Barta bounds for the even (1,1) level of charges 3 and 2 in a plane at R = 4

An electron in ℝ² has H = −½Δ − 3/r_A − 2/r_B in atomic units, with A and B fixed 4 apart. With ξ = (r_A+r_B)/4 and η = (r_B−r_A)/4, the even (1,1) state is f(ξ)g(η), where f has one node and g has one node. We enclose its energy E without any integral.

Bounds are rounded outwards (lower ones down, upper ones up). Gaps come from the printed bounds.

For E = −(1/8)p², 2r_Ar_B(H−E) acts on fg as the sum of
X = −(ξ²−1)∂² − ξ∂ + p²(ξ²−1) − 20ξ and Y = −(1−η²)∂² + η∂ + p²(1−η²) − 4η.
X's second eigenvalue α and Y's second β grow with p and cancel at this level, so α + β ≥ 0 at some p proves E ≥ −(1/8)p². Barta's inequality, applied between the nodes, keeps them within the ranges of Xf/f and Yg/g for trial functions with the right numbers of nodes. These ratios have poles unless Xf and Yg vanish at the nodes.

From below, take p = 3.4525, t = (ξ−1)/(ξ+1) in [0,1), and f = (ξ+1)^(2.3965) e^(−3.4525ξ)h(t). Then Xf/f has the term (6.905×2.8965 − 20)ξ ≥ 0.0003325, and the rest is −17.7461 − 4.5450t − [t(1−t)²h″ + (0.5 − 11.017t − 3.293t²)h′]/h. Put h = (t−0.04539)exp(∫v dt) with v = ℓ + (t−0.04539)(−0.0065), where ℓ ≈ 0.0828 has the least degree that makes Xf vanish at 0.04539. That makes the rest
−6.7720 + 0.0024t + 0.0122t² − 0.0110t³ + 0.0012t⁴ − (4×10⁻⁵)t⁵,
whose turning and end values are −6.7720 at t = 0, −6.7672 at 0.94 and −6.7672 at 1. Adding the ξ term's 0.0003325, α ≥ −6.772.
Put g = (η−0.9349)exp(∫v dη) with v = ℓ + (η−0.9349)(4.3095 + 1.2242η), where ℓ ≈ 3.7110 has the least degree that makes Yg vanish at 0.9349. Then Yg/g = 11.9198 − 4η − 11.9198η² − (1−η²)(3.2661 + 0.4360η + 9.2388η² + 7.7492η³ + 1.4987η⁴) + η(−0.3179 + 3.1650η + 1.2242η²) − (0.6801 − 4.9737η − 8.619η² − 2.4484η³), the last bracket coming from differentiating the factor (η−0.9349). That is
7.9736 + 0.2197η − 6.1085η² − 3.6406η³ + 7.7402η⁴ + 7.7492η⁵ + 1.4987η⁶,
whose turning and end values are 6.7755 at η = −1, 6.7832 at −0.94, 6.7755 at −0.82, 7.9756 at 0.02, 6.7746 at 0.57 and 15.4323 at 1. So β ≥ 6.774, α + β ≥ 0.002, and E ≥ −(1/8)(3.4525)² ≥ −1.4900. Here and below, coefficients are shown rounded, but each step and value uses the exact ones.

From above, take p = 3.443, and f = (ξ+1)^(2.404) e^(−3.443ξ)h(t). Then Xf/f has the term (6.886×2.904 − 20)ξ ≤ −0.003056, and the rest is −17.7559 − 4.5772t − [t(1−t)²h″ + (0.5 − 10.964t − 3.308t²)h′]/h. Put h = (t−0.0456)exp(∫v dt) with v = ℓ + (t−0.0456)(−0.007), where ℓ ≈ 0.0823 has the least degree that makes Xf vanish at 0.0456. That makes the rest
−6.8323 − 0.0240t + 0.0048t² − 0.0113t³ + 0.0013t⁴ − (5×10⁻⁵)t⁵,
which runs from −6.8323 at t = 0 to −6.8617 at 1. Adding the ξ term's −0.003056, α ≤ −6.835.
Put g = (η−0.835)exp(∫v dη) with v = ℓ + (η−0.835)(2.755 + 0.771η), where ℓ ≈ 1.3789 has the least degree that makes Yg vanish at 0.835. Then Yg/g = 11.8542 − 4η − 11.8542η² − (1−η²)(2.9604 − 2.3490η + 3.0363η² + 3.2555η³ + 0.5944η⁴) + η(−0.9215 + 2.1112η + 0.771η²) − (2.2072 − 1.2158η − 5.51η² − 1.542η³)
= 6.6866 − 1.3567η − 4.3089η² − 3.2915η³ + 2.4418η⁴ + 3.2555η⁵ + 0.5944η⁶,
whose turning and end values are 6.8067 at η = −1, 6.8158 at −0.94, 6.7514 at −0.59, 6.8157 at −0.22, 3.3414 at 0.84 and 4.0213 at 1. So β ≤ 6.816, α + β ≤ −0.019, and E ≤ −(1/8)(3.443)² ≤ −1.4817.

At p = 3.4525, α's floor −6.772 becomes −30.29 with the node 0.04539 at 0.03539, −9.33 with the node 0.04539 at 0.05539 and −6.773 without the coefficient −0.0065. At p = 3.4525, β's floor 6.774 becomes 0.45 with the node 0.9349 at 0.8849, −118.08 with the node 0.9349 at 0.9849, −3.58 without the coefficient 4.3095 and 1.53 without the coefficient 1.2242. Without (ξ+1)^(2.3965), Xf/f would fall like −16.5475ξ and give no bound.

Tuning p, the nodes and the polynomials in the two exponents, of the listed degrees in t and η, gives these bounds on E. It starts from a fit to the finite-difference results below. The slack is how far the floors lie under α and β at the true p.
degrees | lower | upper | gap/(−E) | slack under α, β | time
1, 1 | −1.97 | −1.17 | 54% | 0.001, 4 | 90 ms
1, 2 | −1.512 | −1.455 | 3.8% | 0.001, 0.2 | 0.2 s
2, 3 | −1.4897 | −1.4842 | 0.37% | 9×10⁻⁵, 0.04 | 0.2 s
2, 4 | −1.4896 | −1.4853 | 0.29% | 9×10⁻⁵, 0.04 | 0.2 s
3, 5 | −1.4867 | −1.4854 | 0.087% | <10⁻⁶, 0.008 | 0.1 s
4, 7 | −1.48603 | −1.48566 | 0.025% | <10⁻⁶, 0.002 | 0.3 s
5, 9 | −1.48592 | −1.48581 | 0.0074% | <10⁻⁶, 0.0007 | 0.4 s

Finite differences, uncertified, give E ≈ −1.48585 and α = −β ≈ −6.806, with f vanishing at t ≈ 0.046 and g vanishing at η ≈ 0.884.